Cutting Clar's goblet into fragments: lower bounds in the extended Hubbard model

The molecule is C₃₈H₁₈, with the SMILES [CH]1C=Cc2cc3cccc4cc5c6cc7cccc8c7c7c9c(cccc9cc(c9cc1c2c(c34)c95)c67)[CH]8. Its 38 carbons, numbered in that order, have one π orbital each, and the 48 bonds are 1–2–…–35, 1–32, 4–33, 6–35, 10–35, 12–36, 13–37, 15–20, 19–38, 21–37, 22–27, 23–38, 29–37, 30–36 and 34–36. The Hamiltonian is H = −t Σ hᵢⱼ + U Σ nᵢ↑nᵢ↓ + V Σ (nᵢ − 1)(nⱼ − 1), where hᵢⱼ = Σσ (c†ᵢσ cⱼσ + h.c.) hops along a bond. Here t = 1, U = 3 and V = 1 on the bonds, so energies are in units of t.

We bound E₀, the lowest energy of this finite lattice model with 38 π electrons, using interacting pieces of at most six atoms.

Bounds are rounded outwards (lower ones down, upper ones up). Gaps and percentages come from the printed numbers.

From above, the best determinant found, which breaks spin symmetry with |n↑ − n↓| up to 0.48, gives −34.240 and a matrix-product state of bond dimension 300 gives E₀ ≤ −36.673, with a hopping energy of −51.1. For a lower bound, put xᵢ = nᵢ − 1 and qᵢ = xᵢ²/2. Since Σxᵢ = 0, the on-site terms equal 3Σqᵢ. If H is cut into pieces, E₀ is at least the sum of their lowest eigenvalues, each taken over all electron numbers N and spins S (Anderson's bound).

Start with the hexagons. Each term is shared equally among those of the 11 pieces that contain it. Like pieces share a row.

piece | how many | N, S | energy ≥
−(h₁₂ + h₁,₃₂ + h₂₃ + h₃₄) − (1/2)(h₄,₃₃ + h₃₂,₃₃) + 3(q₁ + q₂ + q₃) + (3/2)(q₄ + q₃₂) + q₃₃ + x₁x₂ + x₁x₃₂ + x₂x₃ + x₃x₄ + (1/2)(x₄x₃₃ + x₃₂x₃₃) | 4 | 6, 0 | −4.869
−(h₄₅ + h₅₆) − (1/2)(h₄,₃₃ + h₆,₃₅ + h₃₃,₃₄ + h₃₄,₃₅) + (3/2)(q₄ + q₆) + 3q₅ + q₃₃ + q₃₄ + q₃₅ + x₄x₅ + x₅x₆ + (1/2)(x₄x₃₃ + x₆x₃₅ + x₃₃x₃₄ + x₃₄x₃₅) | 6 | 6, 0 | −4.191
−(h₁₂,₁₃ + h₂₉,₃₀) − (1/2)(h₁₂,₃₆ + h₁₃,₃₇ + h₂₉,₃₇ + h₃₀,₃₆) + (3/2)(q₁₂ + q₁₃ + q₂₉ + q₃₀) + q₃₆ + q₃₇ + x₁₂x₁₃ + x₂₉x₃₀ + (1/2)(x₁₂x₃₆ + x₁₃x₃₇ + x₂₉x₃₇ + x₃₀x₃₆) | 1 | 6, 0 | −4.577

So E₀ ≥ −4×4.869 − 6×4.191 − 4.577 = −49.199. The pieces' ground states disagree: ⟨h₁₂,₃₆⟩ is 1.07 in {12, 13, 29, 30, 36, 37} but 1.19 in {10, 11, 12, 34, 35, 36} (the symmetry-averaged trial state has 0.98), and ⟨q₃₆⟩ is 0.203 in {12, 13, 29, 30, 36, 37} but 0.223 in {30, 31, 32, 33, 34, 36} (the trial state has 0.203). Moving a little of a term to the piece where it contributes the higher energy raises the sum.

The next table tunes the shares, then adds a free-electron piece that spans the whole graph (its minimum is −Σ|one-electron levels|), and then lets overlapping pieces trade terms Sᵢ·Sⱼ, xᵢxⱼ and longer hops that cancel in the sum.

pieces | how many | atoms in each | equal | tuned | free piece | trades | gap/hopping energy | seconds
bonds | 48 | 2 | −91.71 | −91.61 | −53.12 | −53.12 | 32% | 1.0
stars (an atom and its neighbours) | 38 | 3–4 | −50.24 | −44.08 | −43.63 | −43.29 | 13% | 1.4
connected triples | 78 | 3 | −58.36 | −53.98 | −46.90 | −46.53 | 19% | 3.8
hexagons | 11 | 6 | −49.20 | −49.14 | −44.61 | −44.47 | 15% | 8.6
connected sets of four | 148 | 4 | −59.10 | −43.50 | −43.17 | −42.22 | 11% | 23
bonds with all their neighbours | 48 | 4–6 | −50.30 | −42.51 | −42.30 | −40.09 | 6.7% | 45

For the bonds with all their neighbours, the three steps remove 57%, 2% and 16% of the equal shares' gap. The stars end above the hexagons, although the latter have up to six atoms.

Here is a whole certificate on the stars, with the shares from the column “free piece” rounded. Copies are images under the symmetries of H. A piece's slack is its mean in the symmetry-averaged trial state less its bound.

piece | copies | N, S | energy ≥ | slack
−0.4(h₁₂ + h₂₃) + 0.3q₁ + 2.8q₂ + 0.4q₃ + 0.7(x₁x₂ + x₂x₃) | 4 | 3, 1/2 | −0.733 | 0.111
−0.3h₁₂ − 0.2h₁,₃₂ + 2.3q₁ + 0.1(q₂ + q₃₂) + 0.3x₁x₂ + 0.5x₁x₃₂ | 4 | 2, 0 or 4, 0 | −0.409 | 0.137
−0.5(h₁,₃₂ + h₃₁,₃₂) − 0.3h₃₂,₃₃ + 0.4q₁ + 0.6q₃₁ + 2.7q₃₂ + 0.1q₃₃ + 0.5x₁x₃₂ + 0.7(x₃₁x₃₂ + x₃₂x₃₃) | 4 | 2, 0 or 6, 0 | −1.099 | 0.269
−0.3h₂₃ − 0.2h₃₄ + 0.1(q₂ + q₄) + 2.3q₃ + 0.3x₂x₃ + 0.5x₃x₄ | 4 | 2, 0 or 4, 0 | −0.409 | 0.130
−0.5(h₃₄ + h₄₅) − 0.4h₄,₃₃ + 0.3q₃ + 2.7q₄ + 0.9q₅ + 0.2q₃₃ + 0.5x₃x₄ + 0.8(x₄x₅ + x₄x₃₃) | 4 | 4, 1 | −1.161 | 0.212
−0.1(h₄₅ + h₅₆) + 0.1(q₄ + q₆) + 1.2q₅ + 0.2(x₄x₅ + x₅x₆) | 2 | 3, 1/2 | −0.124 | 0.086
−0.3(h₄,₃₃ + h₃₂,₃₃) − 0.2h₃₃,₃₄ + 0.1(q₄ + q₃₂) + 2.4q₃₃ + 0.2q₃₄ + 0.2x₄x₃₃ + 0.3x₃₂x₃₃ + 0.5x₃₃x₃₄ | 4 | 4, 1 | −0.550 | 0.181
−0.1(h₁₀,₁₁ + h₁₁,₁₂) + 0.1(q₁₀ + q₁₂) + 1.5q₁₁ + 0.3(x₁₀x₁₁ + x₁₁x₁₂) | 4 | 3, 1/2 | −0.115 | 0.098
−0.5h₁₁,₁₂ − 0.3h₁₂,₁₃ − 0.4h₁₂,₃₆ + 0.9q₁₁ + 2.7q₁₂ + 0.1q₁₃ + 0.2q₃₆ + 0.7x₁₁x₁₂ + 0.5x₁₂x₁₃ + 0.6x₁₂x₃₆ | 4 | 4, 1 | −0.941 | 0.169
−0.3(h₁₂,₃₆ + h₃₀,₃₆ + h₃₄,₃₆) + 0.1(q₁₂ + q₃₀) + 0.2q₃₄ + 2.4q₃₆ + 0.4(x₁₂x₃₆ + x₃₀x₃₆) + 0.5x₃₄x₃₆ | 2 | 2, 0 or 6, 0 | −0.734 | 0.235
−0.3(h₂₀,₂₁ + h₂₁,₂₂ + h₂₁,₃₇) + 0.3(q₂₀ + q₂₂) + 2.4q₂₁ + 0.2q₃₇ + 0.5(x₂₀x₂₁ + x₂₁x₂₂ + x₂₁x₃₇) | 2 | 2, 0 or 6, 0 | −0.658 | 0.195
−0.3(h₁₂ + h₁,₃₂ + h₂₃ + h₃₄ + h₄,₃₃ + h₆₇ + h₆,₃₅ + h₇₈ + h₈₉ + h₉,₁₀ + h₁₂,₃₆ + h₁₃,₃₇ + h₁₅,₁₆ + h₁₆,₁₇ + h₁₇,₁₈ + h₁₈,₁₉ + h₁₉,₂₀ + h₂₂,₂₃ + h₂₃,₂₄ + h₂₄,₂₅ + h₂₅,₂₆ + h₂₆,₂₇ + h₂₉,₃₇ + h₃₀,₃₆) − 0.4(h₄₅ + h₅₆ + h₁₀,₁₁ + h₁₀,₃₅ + h₁₁,₁₂ + h₁₂,₁₃ + h₁₃,₁₄ + h₁₄,₁₅ + h₁₅,₂₀ + h₁₉,₃₈ + h₂₁,₃₇ + h₂₂,₂₇ + h₂₃,₃₈ + h₂₇,₂₈ + h₂₈,₂₉ + h₂₉,₃₀ + h₃₀,₃₁ + h₃₁,₃₂ + h₃₂,₃₃ + h₃₄,₃₆) − 0.5(h₂₀,₂₁ + h₂₁,₂₂ + h₃₃,₃₄ + h₃₄,₃₅) | 1 | free | −19.430 | 1.193

So E₀ ≥ −4×0.733 − 4×0.409 − 4×1.099 − 4×0.409 − 4×1.161 − 2×0.124 − 4×0.550 − 4×0.115 − 4×0.941 − 2×0.734 − 2×0.658 − 19.430 = −44.130. The slacks of all copies add up to 7.453, which is this certificate's gap up to rounding, and 16% of that lies in the free piece. The best entry in the table of all the cuts gives −40.09 ≤ E₀ ≤ −36.673.